A Delsarte–Yudin test of the axes through the tensor product of simplices with 5, 5 and 5 vertices as a ground state of 1/r² on ℝP⁶³

N = 125 undirected axes in ℝ⁶⁴ act as classical particles. Two at an angle θ have the distance r = sin θ. The energy E sums 1/r² over all 7750 pairs, and E₀ is its minimum. The candidate is the axes through the tensor products of unit vectors to the vertices of regular simplices of 5, 5 and 5 points.

Bounds are rounded outwards (lower ones down, upper ones up). Unlike other decimals, differences from a bound (also as percentages) use its printed value, and shares of the slack are rounded so that they add up.

Inner products multiply. Changing a factor contributes −1/4, −1/4 and −1/4 respectively, in 4, 4 and 4 ways. For axes these inner products are squared.

With t = cos²θ, a pair has f(t) = 1/(1 − t). The zonal polynomials of ℝP⁶³ are P₁ = (64t − 1)/63, P₂ = (1496t² − 132t + 1)/1365, P₃ = (22848t³ − 4760t² + 204t − 1)/18291, P₄ = (269952t⁴ − 99456t³ + 10080t² − 280t + 1)/180297, P₅ = (18716672t⁵ − 10528128t⁴ + 1889664t³ − 124320t² + 2520t − 7)/9956401, … Decimals are calculated from unrounded values, and then rounded.
t | partners n | f | P₁ | P₂ | P₃ | P₄ | P₅
1/4096 | 64 | 4096/4095 | −1/64 | 1487/2097152 | −5.1964×10⁻⁵ | 5.1706×10⁻⁶ | −6.4201×10⁻⁷
1/256 | 48 | 256/255 | −1/84 | 277/745472 | −1.5002×10⁻⁵ | 3.0058×10⁻⁷ | 1.0616×10⁻⁷
1/16 | 12 | 16/15 | 1/21 | −3/2912 | −27/390208 | 463/30770688 | −1.6651×10⁻⁶
So E/N = ½ Σ n f = 4351072/69615. The candidate's structure factors S_k = 1 + Σ n P_k are S₁ = 0, S₂ = 1.0509, S₃ = 0.99512, S₄ = 1.0005, S₅ = 0.99994, so it's a 1-design. Any configuration's S_k are sums of squares, and for h = Σ c_k P_k,
2E/N = 125c₀ − h(1) + Σ n (f − h) + Σ_(k≥1) c_k S_k.
A bound needs h ≤ f and c₁, c₂, … ≥ 0.

Interpolating f at its own 1/4096, 1/4096, 1/256, 1/256, 1/16, 1/16 gives Newton coefficients 4096/4095, 1.000488, 1.004412, 1.008351, 1.075574, 1.147279, and h = 1.016393 + 1.081948 P₁ + 1.146434 P₂ + 1.191465 P₃ + 1.095125 P₄ + 0.6102993 P₅. It proves E₀/N ≥ 60.453, and misses the candidate by (c₂S₂ + c₃S₃ + c₄S₄ + c₅S₅)/2 ≈ 2.05.

With S₁ = 0 the 124 partners have the mean t = 61/7936, so Jensen's inequality suggests a tangent nearby. At t = 1/100, f = 100/99 and f′ = 10000/9801, so the tangent is h = 1475/1452 + (4375/4356) P₁. The slack f − h = (10000/9801)(t − 1/100)²/(1 − t) is nonnegative on [0, 1). Hence E₀/N ≥ (125c₀ − h(1))/2 = (125 × 1475/1452 − 200/99)/2, and
62.4799 ≤ E₀/N ≤ 62.5020.

These bounds differ by 0.0221, which is 4.3% of the 0.514 saved over random positions. Of the slack, 14.1% comes from t = 1/4096, 4.2% from t = 1/256 and 81.7% from t = 1/16.